Which orbitals give the best lower bound from a few operators: three C–Cl σ bonds of carbon tetrachloride with its C–Cl5 bond stretched to 3.35 Å

Carbon tetrachloride (CCl₄, SMILES ClC(Cl)(Cl)Cl, with its heavy atoms numbered from the left), with its C–Cl5 bond stretched from 1.77 to 3.35 Å. Bond lengths in Å: C–Cl3, C–Cl4 1.77. We keep 6 electrons in 6 localized RHF/6-31G orbitals, and freeze the other 68. Filled in the mean field: 1 = σ(C–Cl4), 2 = σ(C–Cl3), 3 = σ(C–Cl5). Empty: 4 = σ*(C–Cl5), 5 = σ*(C–Cl3), 6 = σ*(C–Cl4).

Let a_p and b_p remove an up and a down electron from orbital p, and E_pq = a_p†a_q + b_p†b_q. Then H = Σ h_pq E_pq + ½ Σ (pq|rs) (E_pq E_rs − δ_qr E_ps) is defined by these rounded integrals, with h_pq = h_qp and (pq|rs) = (qp|rs) = (rs|pq). Any others are set to zero. That can drop small repulsion integrals. With that and the rounding, this H is only a model of the active space. Energies are in millihartree.
h11 = −2711, h22 = −2710, h33 = −1688, h44 = −1999, h55 = −1930, h66 = −1930, h12 = −169, h13 = −22, h14 = 15, h15 = −19, h16 = −310, h23 = −22, h24 = 15, h25 = −310, h26 = −19, h34 = −411, h35 = −62, h36 = −62, h45 = 18, h46 = 18, h56 = 4
(11|11) = 610, (11|22) = 359, (11|33) = 239, (11|44) = 366, (11|55) = 354, (11|66) = 531, (22|22) = 610, (22|33) = 239, (22|44) = 366, (22|55) = 531, (22|66) = 354, (33|33) = 369, (33|44) = 316, (33|55) = 234, (33|66) = 234, (44|44) = 397, (44|55) = 355, (44|66) = 355, (55|55) = 503, (55|66) = 349, (66|66) = 503
(12|12) = 14, (13|13) = 12, (14|14) = 23, (15|15) = 18, (16|16) = 140, (23|23) = 12, (24|24) = 23, (25|25) = 140, (26|26) = 18, (34|34) = 126, (35|35) = 14, (36|36) = 14, (45|45) = 23, (46|46) = 23, (56|56) = 20
(11|12) = 20, (11|14) = −10, (11|15) = −14, (11|16) = 44, (11|24) = −13, (11|25) = 95, (11|26) = 29, (11|34) = 119, (11|36) = 41, (11|45) = −26, (11|46) = −20, (22|12) = 20, (22|14) = −13, (22|15) = 29, (22|16) = 95, (22|24) = −10, (22|25) = 44, (22|26) = −14, (22|34) = 119, (22|35) = 41, (22|45) = −20, (22|46) = −26, (33|13) = 14, (33|14) = 13, (33|16) = 46, (33|23) = 14, (33|24) = 13, (33|25) = 46, (33|34) = −36, (33|35) = −15, (33|36) = −15, (33|45) = 17, (33|46) = 17, (44|12) = 18, (44|13) = 13, (44|16) = 92, (44|23) = 13, (44|25) = 92, (44|34) = 83, (44|56) = −16, (55|12) = 15, (55|15) = 20, (55|16) = 96, (55|25) = 37, (55|26) = −12, (55|34) = 112, (55|35) = 35, (55|45) = −19, (55|46) = −21, (66|12) = 15, (66|15) = −12, (66|16) = 37, (66|25) = 96, (66|26) = 20, (66|34) = 112, (66|36) = 35, (66|45) = −21, (66|46) = −19
(12|15) = 11, (12|16) = 18, (12|25) = 18, (12|26) = 11, (12|56) = 10, (13|14) = 14, (13|16) = 20, (13|46) = 12, (14|24) = 13, (14|45) = 10, (14|46) = 20, (15|56) = 15, (16|25) = 47, (16|34) = 47, (16|56) = −14, (23|24) = 14, (23|25) = 20, (23|45) = 12, (24|45) = 20, (24|46) = 10, (25|34) = 47, (25|56) = −14, (26|56) = 15, (34|35) = 22, (34|36) = 22, (34|45) = −13, (34|46) = −13, (34|56) = −12

E₀ is the lowest energy of this finite-basis H for 6 electrons with total spin 0. ⟨H⟩ is linear in the moments γ_pq = ⟨E_pq⟩ and Γ(pq|rs) = ⟨E_pq E_rs⟩ − δ_qr γ_ps, the spin-free one- and two-electron reduced density matrices (RDMs). As H is real, we can take the state to be real, with γ_pq = γ_qp and Γ(pq|rs) = Γ(rs|pq) = Γ(qp|sr). Minimizing ⟨H⟩ over all values of the moments that meet a chosen set of necessary conditions is a semidefinite program, and gives a lower bound (the variational 2-RDM method, or bootstrap).

Our operators are the excitations E_pq, the triplet excitations M_pq = √6 b_p†a_q, the singlet pairs S_pq = b_q a_p + b_p a_q, the triplet pairs T_pq = √6 a_q a_p, the hole pairs S† and T†, and c_p = √2 a_p and c†. The square roots only clear fractions. Averaging a state over all directions of its spin leaves γ and Γ unchanged, so we always do so, for trial states too. Then γ and Γ determine the averages of our operators' products. Normal ordering gives
⟨E_pq†E_rs⟩ = δ_pr γ_qs + Γ(qp|rs)
⟨M_pq†M_rs⟩ = 3δ_pr γ_qs − Γ(qp|rs) − 2Γ(qs|rp)

The N-representability conditions that we impose are:
- Sum rules, two for the number of electrons and one for the total spin: Σ γ_pp = 6, Σ_r Γ(pq|rr) = 5γ_pq and Σ_r Γ(pr|rq) = −γ_pq.
- Box bounds: 0 ≤ γ_pp ≤ 2, 0 ≤ Γ(pp|qq) ≤ 4, and any other γ is within ±1 and Γ within ±2.
- ⟨A†A⟩ ≥ 0 for each single operator A above.
- The square O†O has ⟨O†O⟩ ≥ 0 for every real combination O of the operators in a chosen basis, so that their moment matrix ⟨A†B⟩ is positive semidefinite. It has a block for each type of operator, and the constant 1 counts as type E. Complete blocks give the P (S, T), Q (S†, T†) and G (E, M) conditions.

This H is small enough to diagonalize, so we do that first. To make a trial state, we take the main kets of the exact lowest state, and optimize and round their amplitudes. This trial state, which we don't normalize, gives an upper bound. In its kets, pq creates the singlet pair a_p†b_q† + a_q†b_p†, and pp creates a_p†b_p†.
ψ = 100|11 22 33⟩ − 41|11 22 44⟩ + 17|11 22 34⟩ − 9|11 22 45⟩ − 9|11 22 46⟩ − 9|11 33 55⟩ − 9|22 33 66⟩ + 6|11 22 35⟩ + 6|11 22 36⟩ − 4|11 25 34⟩ + 4|11 44 55⟩ − 4|16 22 34⟩ + 4|22 44 66⟩ − 2|11 22 55⟩ − 2|11 22 56⟩ − 2|11 22 66⟩ − 2|11 25 33⟩ + 2|11 25 44⟩ − 2|11 34 55⟩ − 2|16 22 33⟩ + 2|16 22 44⟩ − 2|16 25 33⟩ − 2|22 34 66⟩ − |11 24 35⟩ − |11 26 33⟩ + |11 46 55⟩ − |14 22 36⟩ + |16 25 44⟩ + |22 45 66⟩ + |33 55 66⟩
Its energy is U ≈ −9461.419, and its correlation energy, counted from its first ket, is 104. The orbitals hold 1.98, 1.98, 1.62, 0.34, 0.04 and 0.04 electrons. By the gap we mean U minus the lower bound, and by a gain or loss a rise or fall of the lower bound. We also solve with complete blocks beforehand, and use that bound and E₀ to judge our progress and decide when to stop.

We start with these operators in the basis:
Complete blocks: S, S†, T, T†
The bound is then −9679.7.

A complete block is the same condition in any orbitals, but a few operators are not, and nor are the box bounds. We add up to 16 operators in these orbitals, and then start again in atom-centred orbitals that span the same space. To set that budget, we made a first run in each set of orbitals, not shown here. Each could go past 16 operators while its gap was still large, but had to stop once it had 28 or more. They added 21 and 16 respectively. We took the smallest number, but at least 16. At each step we look for single operators or small groups that would rule out the current minimizer, and shortlist them, mainly by cheap estimates that use ψ. We try each candidate by solving again, and keep the one that raises the bound most per operator. Those that we show or work through are picked afterwards: the winner, and a sample that favours large gains and violations. Choices are made before rounding, and ties or very near ties are broken arbitrarily. Gains, losses and computed bounds follow from the rounded gaps, so a very small gain or loss shows as zero. Moments, matrix entries, weights and other diagnostics are each rounded from unrounded values, so they can disagree in the last digits, or show as zero when small. Numbers are computed in floating point unless they are called proved. Proved bounds are rounded outwards, and the windows between them come from the printed numbers, as do percentages. By the minimizer we mean the optimal moments, taken near their analytic centre if they aren't unique.

The dual solution is a certificate: it writes ⟨H⟩ as the bound plus nonnegative terms, such as weighted squares. A term's slack is its value in ψ, so the slacks add up to the gap and show where the bound, or ψ, falls short. In a tight certificate, an operator's square can therefore have a large weight only if the operator nearly annihilates ψ. A certificate's split into squares isn't unique, so squares that we quote in different places can come from different splits. If a square averages to −v at the minimizer, forcing it up to zero should raise the bound by about kv²/2, where k is its stiffness. A new operator often gains more than that, since it allows other squares too. One extra solve gives the stiffness of every square: 1/k = gᵀ(∇²Φ)⁻¹g, where g is the gradient of that average with respect to the independent moments, and Φ = −μ Σ log det is the interior-point solver's barrier, summed over the blocks and scalar inequalities, at the central path's point with μ = gap/200.

Step 1. The gap is 218.3. We try 12 candidates, and show 10.
Slack in each block or other part of the certificate, leaving out any that rounds to zero: S 40, S† 44, T 71, T† 63.
Terms with most slack, taking at most one from each block: the square of T45 − 0.98 T46 + 0.95 T56 − 0.4 T35 + … with weight 20 has 28; the square of T12† + 0.49 T13† + 0.46 T16† − 0.4 T23† + … with weight 31 has 22.
(a) The minimizer has Γ(16|25) = −1.08 (−0.07 in ψ; coefficient 94 in ⟨H⟩, counting every term with this moment) and Γ(16|34) = −0.89 (−0.10 in ψ; coefficient 94 in ⟨H⟩). For A = E16, B = E34, C = E52 and D = E43,
⟨A†A⟩ = γ66 + Γ(16|61) = 0.17
⟨A†B⟩ = Γ(16|43) = −0.19, ⟨B†B⟩ = γ44 + Γ(34|43) = 0.55
⟨A†C⟩ = Γ(16|25) = −1.08, ⟨B†C⟩ = Γ(25|34) = −0.89, ⟨C†C⟩ = γ22 + Γ(25|52) = 1.81
⟨A†D⟩ = Γ(16|34) = −0.89, ⟨B†D⟩ = Γ(34|34) = −0.63, ⟨C†D⟩ = Γ(25|43) = −0.19, ⟨D†D⟩ = γ33 + Γ(34|43) = 1.53
So O = A + 0.7B + 0.6C + 0.5D has ⟨O†O⟩ = −2.3, against 0.72 in ψ.
Adding E16, E34, E43 and E52 would give the enlarged matrix the lowest eigenvalue −1.1, whose eigenvector's square has stiffness 190, which suggests a gain of 115. They gain 104.4.
(b) The minimizer has Γ(16|25) = −1.08 (−0.07 in ψ; coefficient 94 in ⟨H⟩), Γ(16|34) = −0.89 (−0.10 in ψ; coefficient 94 in ⟨H⟩), γ22 = 1.83, γ33 = 1.48, γ66 = 0.18, Γ(16|61) = −0.02, Γ(25|43) = −0.19, Γ(25|52) = −0.02 and Γ(34|43) = 0.05. For O = E16 + 0.5 E52 + 0.4 E43,
⟨O†O⟩ = [γ66 + Γ(16|61)] + 0.25[γ22 + Γ(25|52)] + 0.16[γ33 + Γ(34|43)] + Γ(16|25) + 0.8Γ(16|34) + 0.4Γ(25|43) = 0.16 + 0.45 + 0.24 − 1.08 − 0.71 − 0.08 = −1.02, against 0.65 in ψ.
Adding E16, E43 and E52 would give eigenvalue −0.72 and stiffness 180, so we expect 47. They gain 59.5.
Gains from other candidates: E16 and E43 → 13.2; E16 and E52 → 23.7; E25, E43 and E61 → 59.4; E25 and E61 → 23.6; M13 and M64 → 0.7; M24, M53 and M54 → 1.0; M34, M35, M42 and M43 → 1.2; M34, M36 and M41 → 0.9.
We keep E16, E34, E43 and E52.

Step 2. The gap is 113.9. We try 29 candidates, and show 7.
(a) The minimizer has Γ(16|16) = −0.42 (−0.18 in ψ; coefficient 140 in ⟨H⟩) and Γ(13|46) = −0.23 (−0.03 in ψ; coefficient 24 in ⟨H⟩). For A = M16, B = M34 and C = M61,
⟨A†A⟩ = 3γ66 − 2Γ(11|66) − Γ(16|61) = 0.27
⟨A†B⟩ = −2Γ(13|46) − Γ(16|43) = 0.30, ⟨B†B⟩ = 3γ44 − 2Γ(33|44) − Γ(34|43) = 1.27
⟨A†C⟩ = −3Γ(16|16) = 1.26, ⟨B†C⟩ = −2Γ(14|36) − Γ(16|34) = −0.06, ⟨C†C⟩ = 3γ11 − 2Γ(11|66) − Γ(16|61) = 5.64
So O = A − 0.2B − 0.2C has ⟨O†O⟩ = −0.082, against 0.10 in ψ.
Adding M16, M34 and M61 would give eigenvalue −0.080 and stiffness 130, so we expect 0.4. They gain 1.3.
(b) The minimizer has γ33 = 1.421 (1.62 in ψ), Γ(25|43) = −0.175 (0.05 in ψ; coefficient 94 in ⟨H⟩), Γ(23|32) = −1.404 (−1.60 in ψ; coefficient 12 in ⟨H⟩), γ44 = 0.54, Γ(22|33) = 2.812, Γ(23|45) = 0.000, Γ(44|55) = 0.17 and Γ(45|54) = −0.07. For O = M23 − 0.3 M54,
⟨O†O⟩ = [3γ33 − 2Γ(22|33) − Γ(23|32)] + 0.09[3γ44 − 2Γ(44|55) − Γ(45|54)] + 0.6[Γ(23|45) + 2Γ(25|43)] = 0.043 + 0.122 − 0.210 = −0.045, against 0.17 in ψ.
Adding M23 and M54 would give eigenvalue −0.044 and stiffness 150, so we expect 0.1. They gain 0.3.
(c) The minimizer has Γ(25|34) = −0.61 (−0.10 in ψ; coefficient 94 in ⟨H⟩), γ55 = 0.12, Γ(25|52) = −0.02, Γ(34|34) = −0.65 and Γ(34|43) = 0.11. For O = E25 + 0.5 E34 + 0.5 E43,
⟨O†O⟩ = [γ55 + Γ(25|52)] + 0.25[γ44 + Γ(34|43)] + 0.25[γ33 + Γ(34|43)] + Γ(25|43) + Γ(25|34) + 0.5Γ(34|34) = 0.10 + 0.16 + 0.38 − 0.18 − 0.61 − 0.33 = −0.48, against 0.17 in ψ.
Adding E25 would give eigenvalue −0.54 and stiffness 250, so we expect 36. It gains 41.1.
Gains from other candidates: E26 → 0.2; E44 → 12.9; E45 → 0.5; E46 → 2.3.
We keep E25, which moves an electron from σ*(C–Cl3) to σ(C–Cl3). Since E25 puts an electron into the nearly full σ(C–Cl3), it nearly annihilates ψ, and its square averages to only 0.029 there. The new certificate has E25 in the square of E16 + 0.97 E25 + 0.41 E43 + 0.39 E34 + …, with weight 83, and its cross terms with E25 supply 66 of the coefficient 94 of Γ(25|34) in ⟨H⟩.

Step 3. The gap is 72.8. We try 32 candidates, and show 8.
Slack by part: E 19, S 15, S† 20, T 6, T† 13.
Terms with most slack: the square of E16 + 0.71 E25 + 0.36 E43 + 0.35 E34 + … with weight 125 has 19; the square of S11† + 0.24 S22† + 0.23 S66† − 0.2 S16† + … with weight 102 has 8.
(a) The minimizer has Γ(16|52) = 0.08 (0.02 in ψ; coefficient 94 in ⟨H⟩). For A = E25, B = E16 and C = E55,
⟨A†A⟩ = γ55 + Γ(25|52) = 0.0660
⟨A†B⟩ = Γ(16|52) = 0.0784, ⟨B†B⟩ = γ66 + Γ(16|61) = 0.094
⟨A†C⟩ = Γ(25|55) = 0.009, ⟨B†C⟩ = Γ(16|55) = −0.027, ⟨C†C⟩ = γ55 + Γ(55|55) = 0.13
So O = A − 0.9B − 0.2C has ⟨O†O⟩ = −0.0071, against 0.012 in ψ.
Adding E55 would give eigenvalue −0.011 and stiffness 1700, so we expect 0.1. It gains 0.6.
(b) The minimizer has Γ(16|16) = −0.41 (−0.18 in ψ; coefficient 140 in ⟨H⟩) and Γ(16|25) = −0.31 (−0.07 in ψ; coefficient 94 in ⟨H⟩). For A = E16, B = E61, C = E43 and D = E52,
⟨A†A⟩ = γ66 + Γ(16|61) = 0.094
⟨A†B⟩ = Γ(16|16) = −0.41, ⟨B†B⟩ = γ11 + Γ(16|61) = 1.89
⟨A†C⟩ = Γ(16|34) = −0.21, ⟨B†C⟩ = Γ(16|43) = 0.05, ⟨C†C⟩ = γ33 + Γ(34|43) = 1.50
⟨A†D⟩ = Γ(16|25) = −0.31, ⟨B†D⟩ = Γ(16|52) = 0.08, ⟨C†D⟩ = Γ(25|43) = 0.04, ⟨D†D⟩ = γ22 + Γ(25|52) = 1.91
So O = A + 0.2B + 0.1C + 0.1D has ⟨O†O⟩ = −0.058, against 0.042 in ψ.
Adding E61 would give eigenvalue −0.12 and stiffness 2000, so we expect 14. It gains 19.4.
Gains from other candidates: E22 and E33 → 25.1; E22, E33 and E61 → 44.4; E33 and E44 → 19.1; E44 → 13.9; E44 and E61 → 33.5; M32 and M35 → 0.2.
We keep E61, which moves an electron from σ(C–Cl4) to σ*(C–Cl4). To see why E16 and E61 go together, note that E16|22 33 66⟩ = E61|11 22 33⟩. These kets have amplitudes −9 and 100 in ψ, so they cancel in E16 + 0.09 E61. Its square averages to 0.014 in ψ, against 0.029 for E16 alone. The new certificate has E61 in the square of E16 + 0.78 E25 + 0.32 E43 + 0.22 E61 + …, with weight 124, and its cross terms with E61 supply 55 of the coefficient 140 of Γ(16|16) in ⟨H⟩.

Step 4. The gap is 53.4. We try 30 candidates, and show 8.
The off-diagonal moments that lower the minimizer's energy most, relative to ψ, are Γ(25|44) = −0.26 (−0.04 in ψ; coefficient 184 in ⟨H⟩), Γ(16|44) = −0.26 (−0.04 in ψ; coefficient 184 in ⟨H⟩), Γ(25|25) = −0.28 (−0.18 in ψ; coefficient 140 in ⟨H⟩) and Γ(16|16) = −0.28 (−0.18 in ψ; coefficient 140 in ⟨H⟩).
add | lowest eigenvector of the enlarged matrix | eigenvalue −v | eigenvector's square in ψ | k | kv²/2 | gain
E11, E33 | 0.5 E25 + 0.5 E16 − 0.5 E33 + 0.3 E11 + … | −0.36 | 0.12 | 210 | 14 | 25.0
E13 | 0.8 E25 − 0.5 E13 + 0.2 E43 + 0.2 E34 + … | −0.023 | 0.027 | 660 | 0.2 | 0.7
E22, E33 | 0.5 E16 + 0.5 E25 − 0.5 E33 + 0.3 E22 + … | −0.36 | 0.12 | 210 | 14 | 25.0
E23 | 0.8 E16 − 0.5 E23 + 0.2 E43 + 0.2 E34 + … | −0.023 | 0.027 | 660 | 0.2 | 0.7
E33, E44 | 0.5 E25 + 0.5 E16 + 0.4 E34 + 0.4 E44 + … | −0.33 | 0.17 | 200 | 11 | 17.9
E44 | 0.6 E25 + 0.6 E16 + 0.4 E44 + 0.3 E34 + … | −0.20 | 0.085 | 310 | 6.2 | 14.1
E46 | 0.6 E25 + 0.6 E46 + 0.5 E16 + 0.2 E34 + … | −0.061 | 0.027 | 420 | 0.8 | 2.9
M13, M23 | 0.7 M13 + 0.7 M23 | −0.024 | 0.050 | 240 | 0.1 | 0.1
We keep E44, which counts the electrons in σ*(C–Cl5). The new certificate has E44 in the square of E25 + E16 + 0.41 E34 + 0.24 E52 + 0.19 E44 + …, with weight 102, and its cross terms with E44 supply 48 of the coefficient 184 of Γ(25|44) in ⟨H⟩.

Step 5. The gap is 39.3. We try 31 candidates, and show 8.
Slack by part: E 6.8, S 9.0, S† 11.9, T 5.1, T† 6.5.
Terms with most slack: the square of E16 + E25 + 0.41 E34 + 0.35 E43 + … with weight 102 has 7; the square of S11† + 0.99 S22† + 0.88 S12† − 0.61 S24† + … with weight 25 has 3.2.
Off the diagonal, the energy is lowered most by γ16 = −0.021 (−0.053 in ψ; coefficient −620 in ⟨H⟩), γ25 = −0.021 (−0.053 in ψ; coefficient −620 in ⟨H⟩), Γ(16|55) = −0.08 (0.00 in ψ; coefficient 192 in ⟨H⟩) and Γ(25|66) = −0.08 (0.00 in ψ; coefficient 192 in ⟨H⟩).
add | eigenvector | −v | in ψ | k | kv²/2 | gain
E22, E33 | 0.5 E16 + 0.4 E25 − 0.4 E33 + 0.4 E34 + … | −0.16 | 0.055 | 320 | 4.1 | 10.9
E11, E33 | 0.5 E25 + 0.4 E16 − 0.4 E33 + 0.4 E34 + … | −0.16 | 0.055 | 320 | 4.1 | 10.9
E22 | 0.7 E34 + 0.5 E25 + 0.4 E43 − 0.1 E22 + … | −0.022 | 0.039 | 750 | 0.2 | 0.6
E31 | 0.9 E25 − 0.4 E16 − 0.1 E31 + 0.1 E52 + … | −0.0079 | 0.011 | 2300 | 0.1 | 0.3
E32 | 0.9 E16 − 0.4 E25 − 0.1 E32 + 0.1 E61 + … | −0.0079 | 0.011 | 2300 | 0.1 | 0.3
E33 | 0.6 E34 + 0.4 E16 + 0.4 E25 − 0.2 E33 + … | −0.091 | 0.068 | 600 | 2.5 | 3.8
E54 | 0.9 E16 + 0.2 E34 + 0.2 E43 + 0.1 E54 + … | −0.0057 | 0.017 | 2400 | <0.1 | 0.2
M26, M56 | 0.8 M26 − 0.7 M56 | −0.032 | 0.056 | 100 | 0.1 | 0.1
We keep E22 and E33. The new certificate has E22 in the square of E25 + 0.83 E16 + 0.3 E34 + 0.2 E52 + 0.17 E22 + …, with weight 148, and its cross terms with E22 supply 61 of the coefficient 88 of Γ(22|25) in ⟨H⟩.

In tables, O combines the new operators, and perhaps some already in the basis, so that its square has a negative average at the minimizer.

Step 6, showing only what we keep:
step | gap | add | O | ⟨O†O⟩ | in ψ | gain
6 | 28.37 | E12 | E34 + 0.7 E12 + 0.5 E43 − 0.2 E33 + 0.2 E44 | −0.026 | 0.073 | 1.37

Step 7. The gap is 27.00. We try 30 candidates, and show 5.
Terms with most slack: the square of E25 + 0.96 E16 + 0.34 E34 + 0.3 E12 + … with weight 134 has 4.1; the square of S22† + 0.82 S11† − 0.42 S14† − 0.42 S24† + … with weight 40 has 2.7; the square of T14† − 0.96 T25† − 0.7 T23† + 0.59 T34† + … with weight 15 has 1.5.
Off the diagonal, the energy is lowered most by Γ(25|25) = −0.25 (−0.18 in ψ; coefficient 140 in ⟨H⟩), Γ(16|16) = −0.25 (−0.18 in ψ; coefficient 140 in ⟨H⟩), Γ(16|55) = −0.033 (0.002 in ψ; coefficient 192 in ⟨H⟩) and Γ(11|34) = 0.250 (0.276 in ψ; coefficient 238 in ⟨H⟩).
Gains from some candidates: the constant → 0.75; E13 → 0.09; E53 → 0.28; E56 → 0.52; E65 → 0.82.
A larger group can help where its members can't. So when progress is slow, we may also add many of a block's operators at once, and repeatedly drop those that the certificate needs least. Of the groups along the way that are small enough for one step (never over 14) and keep over 15% of the gain that the pruning starts with, we take the one that gains most per operator. Blocks that are hardly violated or lack fewer than four operators are left out. A dash means that the operators added gain too little to be worth pruning, or that pruning left no such group.
block | lowest eigenvalue if complete | missing operators | gain from all | group left by pruning | its gain | per operator
E | −0.10 | 27 | 13.23 | 1, E55, E65 | 2.50 | 0.83
M | −0.32 | 36 | 8.72 | M15, M16, M26, M34, M43, M44 | 1.41 | 0.24
We keep the constant, E55 and E65.

Steps 8 to 10, showing only what we keep:
step | gap | add | O | ⟨O†O⟩ | in ψ | gain
8 | 24.50 | E56 | E16 − 0.3 E56 + 0.12 E61 + 0.07 E43 + 0.06 E52 + 0.03 E22 | −0.0042 | 0.010 | 0.52
9 | 23.98 | E26 | E26 + 0.2 E34 + 0.1 E43 | −0.0086 | 0.0062 | 0.51
10 | 23.47 | E21 | E12 − E21 − 0.7 E56 + 0.7 E65 | −0.013 | 0.052 | 0.46

With 16 operators added, the bound is −9484.43 and the gap is 23.01.

The sum-of-squares certificate for the conditions that we chose, rounded to rational numbers and verified in exact arithmetic, proves E₀ ≥ −9484.43. These are some of its main squares:
weight | operator | slack
254 | E16 + 0.26 E25 + 0.17 E22 − 0.36 + … | 2.1
237 | E25 − 0.22 E55 − 0.17 E33 + 0.64 + … | 1.3
94 | S34† − 0.61 S33† + 0.21 S35† + 0.2 S36† + … | 0.8
Since E16 puts an electron into the nearly full σ(C–Cl4), it nearly annihilates ψ, and its square averages to only 0.029 there.
Note that S34†|11 22 34⟩ = −S33†|11 22 44⟩. These kets have amplitudes 17 and −41 in ψ, so they cancel in S34† − 0.41 S33†. Its square averages to 0.038 in ψ, against 0.14 for S34† alone.

With the trial state, we have proved −9484.43 ≤ E₀ ≤ −9461.41, a window of 23.02, or 22% of ψ's correlation energy. Our earlier diagonalization gave E₀ ≈ −9464.79, so the lower bound is off by 19.64 and the upper by 3.38.

Now take atom-centred orbitals. In terms of the first set of orbitals χ, they are:
1 = sp(C→Cl4) ≈ 0.71χ1 − 0.09χ4 + 0.70χ6
2 = sp(Cl4→C) ≈ 0.70χ1 − 0.08χ3 − 0.70χ6
3 = sp(C→Cl3) ≈ 0.71χ2 − 0.09χ4 + 0.70χ5
4 = sp(Cl3→C) ≈ 0.70χ2 − 0.08χ3 − 0.70χ5
5 = p(C→Cl5) ≈ 0.05χ1 + 0.05χ2 + 0.55χ3 + 0.83χ4
6 = p(Cl5→C) ≈ 0.82χ3 − 0.54χ4 − 0.12χ5 − 0.12χ6
The integrals are rounded afresh, so E₀ may change a little:
h11 = −2640, h22 = −2004, h33 = −2640, h44 = −2004, h55 = −2289, h66 = −1391, h12 = −381, h13 = −140, h14 = −52, h15 = −49, h16 = 17, h23 = −52, h24 = −28, h26 = 11, h34 = −381, h35 = −49, h36 = 17, h46 = 11, h56 = −11
(11|11) = 776, (11|22) = 408, (11|33) = 601, (11|44) = 304, (11|55) = 552, (11|66) = 174, (22|22) = 617, (22|33) = 304, (22|44) = 208, (22|55) = 303, (22|66) = 141, (33|33) = 776, (33|44) = 408, (33|55) = 552, (33|66) = 174, (44|44) = 617, (44|55) = 303, (44|66) = 141, (55|55) = 562, (55|66) = 191, (66|66) = 474
(12|12) = 12, (13|13) = 54, (14|14) = 3, (15|15) = 54, (23|23) = 3, (25|25) = 3, (34|34) = 12, (35|35) = 54, (45|45) = 3, (56|56) = 3
(11|12) = 26, (11|13) = 18, (11|14) = 17, (11|15) = 7, (11|16) = −3, (11|23) = 3, (11|24) = 2, (11|26) = −2, (11|35) = −18, (11|36) = −6, (11|45) = 8, (11|56) = −13, (22|12) = 22, (22|13) = 14, (22|14) = 9, (22|23) = −14, (22|24) = −2, (22|25) = −11, (22|26) = −6, (22|34) = 2, (22|35) = −14, (22|36) = −2, (22|45) = 3, (22|56) = −9, (33|13) = 18, (33|14) = 3, (33|15) = −18, (33|16) = −6, (33|23) = 17, (33|24) = 2, (33|25) = 8, (33|34) = 26, (33|35) = 7, (33|36) = −3, (33|46) = −2, (33|56) = −13, (44|12) = 2, (44|13) = 14, (44|14) = −14, (44|15) = −14, (44|16) = −2, (44|23) = 9, (44|24) = −2, (44|25) = 3, (44|34) = 22, (44|45) = −11, (44|46) = −6, (44|56) = −9, (55|12) = 4, (55|13) = −4, (55|14) = 9, (55|15) = 21, (55|16) = −3, (55|23) = 9, (55|25) = 8, (55|34) = 4, (55|35) = 21, (55|36) = −3, (55|45) = 8, (55|56) = −5, (66|12) = 2, (66|13) = −4, (66|15) = 9, (66|16) = −2, (66|25) = 3, (66|34) = 2, (66|35) = 9, (66|36) = −2, (66|45) = 3, (66|56) = 11
(12|13) = 3, (12|14) = 2, (12|35) = −4, (13|14) = −3, (13|15) = −8, (13|16) = −2, (13|23) = −3, (13|25) = −3, (13|34) = 3, (13|35) = −8, (13|36) = −2, (13|45) = −3, (13|56) = −3, (14|15) = 2, (14|35) = −2, (15|16) = −2, (15|23) = −2, (15|34) = −4, (15|35) = 18, (15|36) = −2, (15|45) = 3, (15|56) = 3, (16|35) = −2, (23|34) = 2, (23|35) = 2, (25|35) = 3, (35|36) = −2, (35|56) = 3

As before, we first diagonalize H, solve with complete blocks, and make a trial state:
ψ = 50|12 34 56⟩ + 46|12 44 56⟩ + 46|22 34 56⟩ + 39|11 34 56⟩ + 38|12 33 56⟩ + 37|11 44 56⟩ + 37|22 33 56⟩ + 36|22 44 56⟩ + 25|11 33 56⟩ + 21|12 34 66⟩ + 19|11 34 66⟩ + 19|12 33 66⟩ + 16|11 33 66⟩ + 16|11 44 66⟩ + 16|22 33 66⟩ + 15|12 44 66⟩ + 15|22 34 66⟩ − 11|11 26 34⟩ − 11|12 33 46⟩ + 11|12 34 55⟩ + 11|12 44 55⟩ + 11|22 34 55⟩ − 10|11 26 44⟩ + 10|12 36 44⟩ + 10|16 22 34⟩ − 10|22 33 46⟩ + 10|22 44 55⟩ + 10|22 44 66⟩ − 8|11 26 33⟩ − 8|11 33 46⟩ + 8|11 36 44⟩ + 8|11 44 55⟩ + 8|16 22 33⟩ + 8|16 22 44⟩ + 8|22 33 55⟩ + 8|22 36 44⟩ + 7|11 34 55⟩ + 7|12 33 55⟩ − 4|11 24 56⟩ + 4|11 33 55⟩ − 4|24 33 56⟩ − 3|11 23 56⟩ + 3|14 22 56⟩ + 3|14 25 36⟩ − 3|14 33 56⟩ + 3|23 44 56⟩ + 2|11 35 46⟩ + 2|13 22 56⟩ + 2|13 44 56⟩ − 2|15 23 46⟩ + 2|15 26 44⟩ + 2|22 35 46⟩ − |11 25 34⟩ − |12 33 45⟩ + |12 35 44⟩ + |12 45 66⟩ − |12 46 55⟩ + |15 22 34⟩ + |25 34 66⟩ − |26 34 55⟩
Its energy is U ≈ −9457.908. The orbitals hold 0.96, 1.06, 0.96, 1.06, 0.90 and 1.05 electrons, each rounded separately.

With the same starting basis, the bound is −9652.6.

Steps 1 to 8, showing only what we keep:
step | gap | add | O | ⟨O†O⟩ | in ψ | gain
1 | 194.7 | E11, E33, E66 | E66 − 0.6 E11 − 0.6 E33 | −1.5 | 0.34 | 81.6
2 | 113.1 | E12 | E11 − 0.9 E66 + 0.7 E33 − 0.6 E12 | −0.30 | 0.27 | 16.7
3 | 96.4 | E22, E55 | E33 − 0.9 E22 + 0.7 E55 − 0.6 E66 | −0.77 | 0.78 | 28.5
4 | 67.9 | E43 | E66 − 0.8 E33 − 0.4 E43 | −0.18 | 0.14 | 15.1
5 | 52.8 | E21 | E22 − 0.8 E11 + 0.6 E12 − 0.6 E21 − 0.3 E55 | −0.079 | 0.057 | 8.9
6 | 43.9 | 1 | E33 − 0.8 E66 + 0.6 E43 − 0.7 | −0.032 | 0.10 | 10.1
7 | 33.8 | E34 | E33 − 0.6 E66 − 0.45 E34 + 0.3 E43 − 0.15 E22 | −0.015 | 0.039 | 9.8
8 | 23.95 | E51 | E33 − 0.4 E34 + 0.4 E43 + 0.3 E51 − 0.1 E21 − 0.9 | −0.023 | 0.056 | 0.95

Step 9. The gap is 23.00. We try 31 candidates, and show 7.
Off the diagonal, the energy is lowered most by Γ(13|31) = −0.54 (−0.45 in ψ; coefficient 54 in ⟨H⟩), γ13 = 0.089 (0.074 in ψ; coefficient −280 in ⟨H⟩) and Γ(15|51) = −0.52 (−0.45 in ψ; coefficient 54 in ⟨H⟩).
add | eigenvector | −v | in ψ | k | kv²/2 | gain
E25 | 0.6 E33 − 0.6 E22 + 0.3 E43 − 0.1 E25 + … | −0.0037 | 0.0067 | 3500 | 0.02 | 0.08
E32, E41, E42 | 0.7 E42 − 0.3 E41 + 0.3 E32 − 0.3 E66 + … | −0.081 | 0.057 | 260 | 0.85 | 1.58
E35 | 0.6 E11 − 0.5 E22 + 0.4 E21 + 0.2 E35 + … | −0.010 | 0.011 | 890 | 0.04 | 0.20
E36 | 0.6 E22 − 0.4 E11 − 0.4 E21 + 0.1 E36 + … | −0.0059 | 0.0083 | 2000 | 0.03 | 0.11
E41, E42 | 0.7 E42 − 0.5 E41 − 0.3 E66 + 0.2 E55 + … | −0.060 | 0.062 | 290 | 0.52 | 0.97
E46 | 0.6 E22 − 0.4 E21 − 0.4 E33 − 0.1 E46 + … | −0.0035 | 0.0062 | 2300 | 0.01 | 0.04
E53 | 0.5 E22 − 0.5 E11 − 0.4 E21 − 0.3 E53 + … | −0.043 | 0.046 | 410 | 0.38 | 0.88
We keep E53, which moves an electron from sp(C→Cl3) to p(C→Cl5).

Step 10. The gap is 22.12. We try 45 candidates, and show 5.
Gains from some candidates: E13 → 0.50; E23 and E24 → 0.95; E24 → 0.59; M32, M42 and M65 → 0.00; M65 and M66 → 0.00.
We again try pruning whole blocks.
block | lowest eigenvalue if complete | missing operators | gain from all | group left by pruning | its gain | per operator
E | −0.23 | 25 | 6.77 | E31, E32, E41, E44 | 1.30 | 0.33
M | −0.19 | 36 | 3.10 | – | – | –
We keep E24, which moves an electron from sp(Cl3→C) to sp(Cl4→C).

Step 11. The gap is 21.53. We try 41 candidates, and show 9.
Terms with most slack: the square of S13† + S34† + 0.83 S33† + 0.76 S12† + … with weight 19 has 2.0; the square of T34† + 0.88 T12† − 0.32 T56† − 0.29 T16† + … with weight 42 has 1.9; the square of S13 − 0.74 S15 − 0.59 S35 − 0.4 S23 + … with weight 23 has 1.7.
add | eigenvector | −v | in ψ | k | kv²/2 | gain
E13, E14, E23 | 0.5 E24 − 0.5 E13 − 0.5 E23 + 0.4 E14 + … | −0.062 | 0.034 | 160 | 0.31 | 0.80
E14 | 0.7 E24 + 0.5 E14 − 0.3 E66 + 0.2 E11 + … | −0.022 | 0.034 | 460 | 0.11 | 0.31
E14, E65 | 0.6 E24 − 0.5 E66 + 0.4 E14 + 0.4 E55 + … | −0.047 | 0.041 | 220 | 0.24 | 0.37
E23 | 0.6 E24 − 0.6 E23 − 0.3 E22 + 0.3 E55 + … | −0.024 | 0.032 | 440 | 0.13 | 0.36
E31, E41 | 0.6 E31 + 0.5 E41 − 0.3 E55 − 0.3 E33 + … | −0.038 | 0.042 | 300 | 0.22 | 0.68
E35 | 0.6 E11 + 0.4 E21 − 0.4 E33 + 0.1 E35 + … | −0.0016 | 0.0043 | 3100 | <0.01 | 0.05
E42 | 0.6 E33 − 0.6 E22 + 0.3 E43 + 0.1 E42 + … | −0.0044 | 0.012 | 12000 | 0.12 | 0.38
E56 | 0.6 E22 − 0.4 E33 − 0.3 E21 + 0.1 E56 + … | −0.013 | 0.018 | 1700 | 0.14 | 0.41
M65, M66 | M65 − 0.2 M66 | −0.0077 | 0.011 | 260 | 0.01 | 0.01
We keep E56, which moves an electron from p(Cl5→C) to p(C→Cl5).

Step 12. The gap is 21.12. We try 28 candidates, and show 8.
add | eigenvector | −v | in ψ | k | kv²/2 | gain
E14 | 0.7 E24 + 0.5 E14 − 0.3 E66 + 0.2 E55 + … | −0.025 | 0.037 | 360 | 0.11 | 0.33
E23, E65 | 0.5 E66 − 0.5 E24 − 0.5 E55 + 0.4 E23 + … | −0.065 | 0.028 | 190 | 0.40 | 0.81
E31, E65 | 0.7 E66 − 0.6 E55 − 0.3 E65 − 0.2 E24 + … | −0.057 | 0.063 | 260 | 0.42 | 1.10
E46 | 0.6 E22 − 0.4 E21 − 0.4 E11 − 0.1 E46 + … | −0.0076 | 0.010 | 950 | 0.03 | 0.08
E54 | 0.5 E53 − 0.5 E11 − 0.4 E21 − 0.4 E54 + … | −0.010 | 0.015 | 890 | 0.04 | 0.06
E65 | 0.7 E66 − 0.5 E55 − 0.3 E65 − 0.2 E22 + … | −0.035 | 0.037 | 560 | 0.34 | 0.57
M55, M65 | M65 + 0.2 M55 | −0.0036 | 0.0073 | 270 | <0.01 | 0.01
M65, M66 | M65 − 0.2 M66 | −0.0050 | 0.010 | 270 | <0.01 | 0.01
We keep E65, which moves an electron from p(C→Cl5) to p(Cl5→C).

Step 13. The gap is 20.55. We try 21 candidates, and show 9.
add | eigenvector | −v | in ψ | k | kv²/2 | gain
E14 | 0.6 E24 − 0.6 E66 + 0.5 E14 + 0.3 E55 + … | −0.021 | 0.018 | 280 | 0.06 | 0.16
E15 | 0.6 E66 + 0.2 E11 − 0.09 E15 − 0.7 + … | −0.00066 | 0.0040 | 26000 | 0.01 | 0.04
E23 | 0.5 E24 − 0.5 E23 − 0.4 E66 + 0.4 E55 + … | −0.015 | 0.019 | 270 | 0.03 | 0.24
E31 | 0.7 E66 − 0.5 E33 − 0.4 E55 + 0.2 E31 + … | −0.015 | 0.024 | 2000 | 0.23 | 0.53
E35 | 0.7 E22 − 0.5 E33 + 0.3 E12 + 0.1 E35 + … | −0.0018 | 0.0047 | 3300 | 0.01 | 0.02
E41 | 0.6 E66 − 0.6 E33 − 0.3 E43 − 0.08 E41 + … | −0.0029 | 0.0083 | 5600 | 0.02 | 0.04
E46 | 0.6 E22 − 0.4 E21 − 0.4 E11 − 0.2 E46 + … | −0.0091 | 0.012 | 720 | 0.03 | 0.07
E63 | 0.5 E22 − 0.5 E11 − 0.4 E21 + 0.3 E63 + … | −0.029 | 0.030 | 460 | 0.19 | 0.47
E64 | 0.5 E11 − 0.5 E22 + 0.4 E21 − 0.3 E64 + … | −0.028 | 0.033 | 300 | 0.12 | 0.24
We keep E31, which moves an electron from sp(C→Cl4) to sp(C→Cl3).

With 16 operators added, the bound is −9477.93 and the gap is 20.02.

The sum-of-squares certificate for the conditions that we chose, rounded to rational numbers and verified in exact arithmetic, proves E₀ ≥ −9477.94. These are some of its main squares:
weight | operator | slack
407 | E33 + 0.74 E11 + 0.67 E55 − 3.35 + … | 1.0
194 | E22 − 0.56 E21 + 0.53 E12 − 0.97 + … | 0.8
61 | S12† + 0.64 S11† + 0.64 S22† + 0.19 S13† + … | 0.8
The operator E22 − 1.1 E21 takes an electron from the antibonding combination of sp(Cl4→C) and sp(C→Cl4), φ2 − 1.1φ1 (where φ_p is orbital p), which holds only 0.05 electrons. So its square averages to only 0.10 in ψ, against 1.5 for E22 alone.

With the trial state, we have proved −9477.94 ≤ E₀ ≤ −9457.90, a window of 20.04. Our earlier diagonalization gave E₀ ≈ −9462.34, so the lower bound is off by 15.60 and the upper by 4.44.

Each set of orbitals has its own trial state, and complete blocks would leave them gaps of 9.84 and 11.05. So to compare them, we give how far each gap is above that:
operators added, at most | localized orbitals | atom-centred orbitals
0 | 208.5 | 183.6
3 | 208.5 | 102.0
6 | 43.6 | 56.8
10 | 17.16 | 12.90
13 | 14.66 | 10.48
16 | 13.17 | 8.97